A ground-state mean from energy bounds: a compass model in a field on a star with four arms

Each site has a spin ½ with Pauli matrices X, Y, Z, and a string is a product of these. Enclose ⟨O⟩ in any ground state, for
  (a) H = −2X₁X₂ − 2Y₁Y₃ − 2X₁X₄ − 2Z₁Z₅ − 2Y₁ − Y₂ − Y₃ − Y₄ − Y₅
    O = Z₁Z₅
  (b) H = −Z₁Z₂ − Y₁Y₃ − X₁X₄ − X₁X₅ − Z₁ − Z₂ − Z₃ − Z₄ − Z₅
    O = Z₁Z₂
  (c) H = −3X₁X₂ − 3Y₁Y₃ − 3Z₁Z₄ − 3X₁X₅ − Y₁ − 2Y₂ − 2Y₃ − 2Y₄ − 2Y₅
    O = Z₁Z₄

Bounds are rounded outwards (lower ones down, upper ones up). Percentages come from the rounded numbers as printed.

(a) For an upper bound, start from the state with Y₁ = Y₂ = Y₃ = Y₄ = Y₅ = 1. With c = cos θ and s = sin θ, U = exp(iθG/2) has U†PU = cP + i·sPG if P anticommutes with G. Apply U in turn for
  G = X₁Z₄, c₁ = 12/13, s₁ = 5/13
  G = X₁Z₂, c₂ = 12/13, s₂ = 5/13
  G = Z₁X₅, c₃ = 24/25, s₃ = −7/25
Only products of the fixed strings have nonzero means in the starting state, so ⟨X₁X₂⟩ = s₂c₃ = 24/65, ⟨Y₁Y₃⟩ = ⟨Y₁⟩ = c₁c₂c₃ = 3456/4225, ⟨X₁X₄⟩ = s₁c₃ = 24/65, ⟨Z₁Z₅⟩ = −s₃ = 7/25, ⟨Y₂⟩ = c₂ = 12/13, ⟨Y₃⟩ = 1, ⟨Y₄⟩ = c₁ = 12/13, ⟨Y₅⟩ = c₃ = 24/25. This gives ⟨H⟩ = −2·(24/65) − 2·(3456/4225) − 2·(24/65) − 2·(7/25) − 2·(3456/4225) − 12/13 − 1 − 12/13 − 24/25 ≤ −9.1150.

If K = H + λO has ⟨K⟩ ≥ L in every state, then in a ground state λ⟨O⟩ is at least L minus the trial energy.

For λ = 2, K = −2X₁X₂ − 2Y₁Y₃ − 2X₁X₄ − 2Y₁ − Y₂ − Y₃ − Y₄ − Y₅. On any set of mutually anticommuting strings P, Σ⟨P⟩² ≤ 1, because the operator Σ⟨P⟩P has the mean Σ⟨P⟩² and squares to that same number. These inequalities can be added with weights. The weighted sets
  2 × {X₁X₂, Y₁}
  1 × {X₁X₂, Y₂}
  1 × {Y₃}
  2 × {Y₁Y₃, X₁X₄}
  1 × {X₁X₄, Y₄}
  1 × {Y₅}
add up to 3⟨X₁X₂⟩² + 2⟨Y₁Y₃⟩² + 3⟨X₁X₄⟩² + 2⟨Y₁⟩² + ⟨Y₂⟩² + ⟨Y₃⟩² + ⟨Y₄⟩² + ⟨Y₅⟩² ≤ 8. By Cauchy–Schwarz, with each squared coupling divided by its coefficient in that sum,
  ⟨K⟩² ≤ 8·(4/3 + 4/2 + 4/3 + 4/2 + 1 + 1 + 1 + 1) = 256/3,
so ⟨O⟩ ≥ (−√(256/3) + 9.115)/2 ≥ −0.062.

For λ = −3, K = −2X₁X₂ − 2Y₁Y₃ − 2X₁X₄ − 5Z₁Z₅ − 2Y₁ − Y₂ − Y₃ − Y₄ − Y₅. The weighted sets
  1 × {X₁X₂, Y₂}
  1 × {Y₃}
  1 × {X₁X₄, Y₄}
  3 × {X₁X₂, Y₁Y₃, Z₁Z₅}
  3 × {X₁X₄, Z₁Z₅, Y₁}
  1 × {Z₁Z₅, Y₅}
add up to 4⟨X₁X₂⟩² + 3⟨Y₁Y₃⟩² + 4⟨X₁X₄⟩² + 7⟨Z₁Z₅⟩² + 3⟨Y₁⟩² + ⟨Y₂⟩² + ⟨Y₃⟩² + ⟨Y₄⟩² + ⟨Y₅⟩² ≤ 10. By Cauchy–Schwarz,
  ⟨K⟩² ≤ 10·(4/4 + 4/3 + 4/4 + 25/7 + 4/3 + 1 + 1 + 1 + 1) = 2570/21,
so ⟨O⟩ ≤ (√(2570/21) − 9.115)/3 ≤ 0.650.

Hence −0.062 ≤ ⟨O⟩ ≤ 0.650, which is 36% of [−1, 1]. Numerically (uncertified) ⟨O⟩ ≈ 0.318.

(b) For an upper bound, start from the state with Z₁ = Z₂ = Z₃ = Z₄ = Z₅ = 1. Apply U in turn for
  G = Y₁X₃, c₁ = 24/25, s₁ = 7/25
  G = X₁Y₅, c₂ = 24/25, s₂ = −7/25
  G = X₁Y₄, c₃ = 24/25, s₃ = −7/25
Then ⟨Z₁Z₂⟩ = ⟨Z₁⟩ = c₁c₂c₃ = 13824/15625, ⟨Y₁Y₃⟩ = s₁c₂c₃ = 4032/15625, ⟨X₁X₄⟩ = −s₃ = 7/25, ⟨X₁X₅⟩ = −s₂ = 7/25, ⟨Z₂⟩ = 1, ⟨Z₃⟩ = c₁ = 24/25, ⟨Z₄⟩ = c₃ = 24/25, ⟨Z₅⟩ = c₂ = 24/25. This gives ⟨H⟩ = −13824/15625 − 4032/15625 − 7/25 − 7/25 − 13824/15625 − 1 − 24/25 − 24/25 − 24/25 ≤ −6.4675.

For λ = 1, K = −Y₁Y₃ − X₁X₄ − X₁X₅ − Z₁ − Z₂ − Z₃ − Z₄ − Z₅. The weighted sets
  4 × {Z₂}
  5 × {Y₁Y₃, Z₃}
  3 × {Y₁Y₃, X₁X₄, Z₁}
  5 × {X₁X₄, Z₄}
  3 × {Y₁Y₃, X₁X₅, Z₁}
  5 × {X₁X₅, Z₅}
add up to 11⟨Y₁Y₃⟩² + 8⟨X₁X₄⟩² + 8⟨X₁X₅⟩² + 6⟨Z₁⟩² + 4⟨Z₂⟩² + 5⟨Z₃⟩² + 5⟨Z₄⟩² + 5⟨Z₅⟩² ≤ 25. By Cauchy–Schwarz,
  ⟨K⟩² ≤ 25·(1/11 + 1/8 + 1/8 + 1/6 + 1/4 + 1/5 + 1/5 + 1/5) = 1120/33,
so ⟨O⟩ ≥ (−√(1120/33) + 6.4675) ≥ 0.641.

For λ = −4, K = −5Z₁Z₂ − Y₁Y₃ − X₁X₄ − X₁X₅ − Z₁ − Z₂ − Z₃ − Z₄ − Z₅. The weighted sets
  1 × {Z₂}
  1 × {Y₁Y₃, Z₃}
  3 × {Z₁Z₂, Y₁Y₃, X₁X₄}
  1 × {X₁X₄, Z₄}
  2 × {Z₁Z₂, Y₁Y₃, X₁X₅}
  1 × {Y₁Y₃, X₁X₅, Z₁}
  1 × {X₁X₅, Z₅}
add up to 5⟨Z₁Z₂⟩² + 7⟨Y₁Y₃⟩² + 4⟨X₁X₄⟩² + 4⟨X₁X₅⟩² + ⟨Z₁⟩² + ⟨Z₂⟩² + ⟨Z₃⟩² + ⟨Z₄⟩² + ⟨Z₅⟩² ≤ 10. By Cauchy–Schwarz,
  ⟨K⟩² ≤ 10·(25/5 + 1/7 + 1/4 + 1/4 + 1 + 1 + 1 + 1 + 1) = 745/7,
so ⟨O⟩ ≤ (√(745/7) − 6.4675)/4 ≤ 0.963.

Hence 0.641 ≤ ⟨O⟩ ≤ 0.963, which is 16% of [−1, 1]. Numerically ⟨O⟩ ≈ 0.855.

(c) For an upper bound, start from the state with Y₁ = Y₂ = Y₃ = Y₄ = Y₅ = 1. Apply U in turn for
  G = X₁Z₅, c₁ = 15/17, s₁ = 8/17
  G = X₁Z₂, c₂ = 15/17, s₂ = 8/17
  G = Z₁X₄, c₃ = 12/13, s₃ = −5/13
Then ⟨X₁X₂⟩ = s₂c₃ = 96/221, ⟨Y₁Y₃⟩ = ⟨Y₁⟩ = c₁c₂c₃ = 2700/3757, ⟨Z₁Z₄⟩ = −s₃ = 5/13, ⟨X₁X₅⟩ = s₁c₃ = 96/221, ⟨Y₂⟩ = c₂ = 15/17, ⟨Y₃⟩ = 1, ⟨Y₄⟩ = c₃ = 12/13, ⟨Y₅⟩ = c₁ = 15/17. This gives ⟨H⟩ = −3·(96/221) − 3·(2700/3757) − 3·(5/13) − 3·(96/221) − 2700/3757 − 2·(15/17) − 2 − 2·(12/13) − 2·(15/17) = −4049/289 ≤ −14.0103.

For λ = 3, K = −3X₁X₂ − 3Y₁Y₃ − 3X₁X₅ − Y₁ − 2Y₂ − 2Y₃ − 2Y₄ − 2Y₅. The weighted sets
  2 × {X₁X₂, Y₁}
  4 × {X₁X₂, Y₂}
  3 × {Y₃}
  2 × {X₁X₂, Y₁Y₃}
  3 × {Y₄}
  4 × {Y₁Y₃, X₁X₅}
  4 × {X₁X₅, Y₅}
add up to 8⟨X₁X₂⟩² + 6⟨Y₁Y₃⟩² + 8⟨X₁X₅⟩² + 2⟨Y₁⟩² + 4⟨Y₂⟩² + 3⟨Y₃⟩² + 3⟨Y₄⟩² + 4⟨Y₅⟩² ≤ 22. By Cauchy–Schwarz,
  ⟨K⟩² ≤ 22·(9/8 + 9/6 + 9/8 + 1/2 + 4/4 + 4/3 + 4/3 + 4/4) = 1177/6,
so ⟨O⟩ ≥ (−√(1177/6) + 14.0103)/3 ≥ 0.001.

For λ = −4, K = −3X₁X₂ − 3Y₁Y₃ − 7Z₁Z₄ − 3X₁X₅ − Y₁ − 2Y₂ − 2Y₃ − 2Y₄ − 2Y₅. The weighted sets
  5 × {X₁X₂, Y₂}
  4 × {Y₃}
  8 × {X₁X₂, Y₁Y₃, Z₁Z₄}
  6 × {Z₁Z₄, Y₄}
  4 × {Y₁Y₃, Z₁Z₄, X₁X₅}
  4 × {Z₁Z₄, X₁X₅, Y₁}
  5 × {X₁X₅, Y₅}
add up to 13⟨X₁X₂⟩² + 12⟨Y₁Y₃⟩² + 22⟨Z₁Z₄⟩² + 13⟨X₁X₅⟩² + 4⟨Y₁⟩² + 5⟨Y₂⟩² + 4⟨Y₃⟩² + 6⟨Y₄⟩² + 5⟨Y₅⟩² ≤ 36. By Cauchy–Schwarz,
  ⟨K⟩² ≤ 36·(9/13 + 9/12 + 49/22 + 9/13 + 1/4 + 4/5 + 4/4 + 4/6 + 4/5) = 202794/715,
so ⟨O⟩ ≤ (√(202794/715) − 14.0103)/4 ≤ 0.708.

Hence 0.001 ≤ ⟨O⟩ ≤ 0.708, which is 35% of [−1, 1]. Numerically ⟨O⟩ ≈ 0.363.